Positive operators on two qubits: is (A + B)² ≥ A²?

X, Y, Z are Pauli matrices, and a string is a product of them. Show that A and B are nonnegative, and decide whether (A + B)² ≥ A², as it would be for numbers.
  (a) A = 7 − 3X₁X₂ − Z₂ + 3Z₁Z₂; B = 6 − 3Z₁ − 4X₁Z₂
  (b) A = 8 − X₁X₂ − 2Z₂ + 4Z₁Z₂; B = 4 + 2Z₁ − 3X₁Z₂
  (c) A = 6 + 3X₁X₂ − Z₂ + 2Z₁Z₂; B = 4 + 3Z₁ − 2X₁Z₂
  (d) A = 9 − 3X₁X₂ − Z₂ − 4Z₁Z₂; B = 5 − 4Z₁ − 2X₁Z₂

Bounds are rounded outwards (lower ones down, upper ones up).

(a) A sum Σ aP of mutually anticommuting strings squares to Σ a², so it is at least −√(Σ a²). Splitting the terms into such groups,
  −3X₁X₂ − Z₂ ≥ −√(9 + 1) = −√10
  3Z₁Z₂ ≥ −3
and A ≥ 4 − √10 ≥ 0.83. Likewise
  −3Z₁ − 4X₁Z₂ ≥ −√(9 + 16) = −5
and B ≥ 1. If A and B commuted, that would settle it. But AB − BA = −18iY₁X₂ − 24iY₂ − 24iY₁.

Anticommuting pairs drop out of the symmetric product: AB + BA = 84 − 36X₁X₂ + 42Z₁Z₂ + 8X₁ − 30Z₂ − 42Z₁ − 56X₁Z₂, and B² = 61 − 36Z₁ − 48X₁Z₂. The question is whether M = (A + B)² − A² = AB + BA + B² = 145 + 2H is nonnegative, where H = −18X₁X₂ + 21Z₁Z₂ + 4X₁ − 15Z₂ − 39Z₁ − 52X₁Z₂.

Take the state (unnormalized, with Z = 1 on ↑):
  2|↑↑⟩ + 3|↑↓⟩ + 2|↓↑⟩ − |↓↓⟩ on sites 1 and 2, with ⟨X₁⟩ = 1/9, ⟨Z₁⟩ = ⟨X₁X₂⟩ = 4/9, ⟨Z₂⟩ = −1/9, ⟨X₁Z₂⟩ = 7/9, ⟨Z₁Z₂⟩ = −4/9
This gives ⟨H⟩ = −18·(4/9) + 21·(−4/9) + 4·(1/9) − 15·(−1/9) − 39·(4/9) − 52·(7/9) = −73. Then ⟨M⟩ = 145 + 2·(−73) = −1, so the inequality is false. M's least eigenvalue (uncertified) is about −1.244.

(b) Grouping the terms,
  −X₁X₂ − 2Z₂ ≥ −√(1 + 4) = −√5
  4Z₁Z₂ ≥ −4
and A ≥ 4 − √5 ≥ 1.76. Likewise
  2Z₁ − 3X₁Z₂ ≥ −√(4 + 9) = −√13
and B ≥ 4 − √13 ≥ 0.39. But AB − BA = 4iY₁X₂ − 6iY₂ − 24iY₁.

Now AB + BA = 64 − 8X₁X₂ + 24Z₁Z₂ + 12X₁ + 32Z₁ − 48X₁Z₂, and B² = 29 + 16Z₁ − 24X₁Z₂. The question is whether M = AB + BA + B² = 93 + 4H is nonnegative, where H = −2X₁X₂ + 6Z₁Z₂ + 3X₁ + 12Z₁ − 18X₁Z₂.

Take the state:
  |↑↑⟩ + |↑↓⟩ + 3|↓↑⟩ − |↓↓⟩ on sites 1 and 2, with ⟨X₁⟩ = ⟨X₁X₂⟩ = 1/3, ⟨Z₁⟩ = ⟨Z₁Z₂⟩ = −2/3, ⟨X₁Z₂⟩ = 2/3
This gives ⟨H⟩ = −2·(1/3) + 6·(−2/3) + 3·(1/3) + 12·(−2/3) − 18·(2/3) = −71/3 ≤ −23.6666. Then ⟨M⟩ = 93 + 4·(−71/3) = −5/3 ≤ −1.6666, so the inequality is false. M's least eigenvalue is about −1.818.

(c) Grouping the terms,
  3X₁X₂ − Z₂ ≥ −√(9 + 1) = −√10
  2Z₁Z₂ ≥ −2
and A ≥ 4 − √10 ≥ 0.83. Likewise
  3Z₁ − 2X₁Z₂ ≥ −√(9 + 4) = −√13
and B ≥ 4 − √13 ≥ 0.39. But AB − BA = −18iY₁X₂ + 12iY₂ − 8iY₁.

Now AB + BA = 48 + 24X₁X₂ + 10Z₁Z₂ + 4X₁ + 4Z₂ + 36Z₁ − 24X₁Z₂, and B² = 29 + 24Z₁ − 16X₁Z₂. The question is whether M = AB + BA + B² = 77 + 2H is nonnegative, where H = 12X₁X₂ + 5Z₁Z₂ + 2X₁ + 2Z₂ + 30Z₁ − 20X₁Z₂.

Take the state:
  |↑↑⟩ − 2|↑↓⟩ + 6|↓↑⟩ + 2|↓↓⟩ on sites 1 and 2, with ⟨X₁⟩ = 4/45, ⟨Z₁⟩ = ⟨Z₁Z₂⟩ = −7/9, ⟨Z₂⟩ = 29/45, ⟨X₁X₂⟩ = −4/9, ⟨X₁Z₂⟩ = 4/9
This gives ⟨H⟩ = 12·(−4/9) + 5·(−7/9) + 2·(4/45) + 2·(29/45) + 30·(−7/9) − 20·(4/9) = −1799/45 ≤ −39.9777. Then ⟨M⟩ = 77 + 2·(−1799/45) = −133/45 ≤ −2.9555, so the inequality is false. M's least eigenvalue is about −3.077.

(d) Grouping the terms,
  −3X₁X₂ − Z₂ ≥ −√(9 + 1) = −√10
  −4Z₁Z₂ ≥ −4
and A ≥ 5 − √10 ≥ 1.83. Likewise
  −4Z₁ − 2X₁Z₂ ≥ −√(16 + 4) = −2√5
and B ≥ 5 − 2√5 ≥ 0.52. But AB − BA = −24iY₁X₂ − 12iY₂ + 16iY₁.

Now AB + BA = 90 − 30X₁X₂ − 32Z₁Z₂ + 4X₁ + 22Z₂ − 72Z₁ − 36X₁Z₂, and B² = 45 − 40Z₁ − 20X₁Z₂. The question is whether M = AB + BA + B² = 135 + 2H is nonnegative, where H = −15X₁X₂ − 16Z₁Z₂ + 2X₁ + 11Z₂ − 56Z₁ − 28X₁Z₂.

Take the state:
  7|↑↑⟩ − 2|↑↓⟩ + |↓↑⟩ + 2|↓↓⟩ on sites 1 and 2, with ⟨X₁⟩ = 3/29, ⟨Z₁⟩ = ⟨Z₁Z₂⟩ = 24/29, ⟨Z₂⟩ = 21/29, ⟨X₁X₂⟩ = 12/29, ⟨X₁Z₂⟩ = 11/29
This gives ⟨H⟩ = −15·(12/29) − 16·(24/29) + 2·(3/29) + 11·(21/29) − 56·(24/29) − 28·(11/29) = −1979/29 ≤ −68.2413. Then ⟨M⟩ = 135 + 2·(−1979/29) = −43/29 ≤ −1.4827, so the inequality is false. M's least eigenvalue is about −1.802.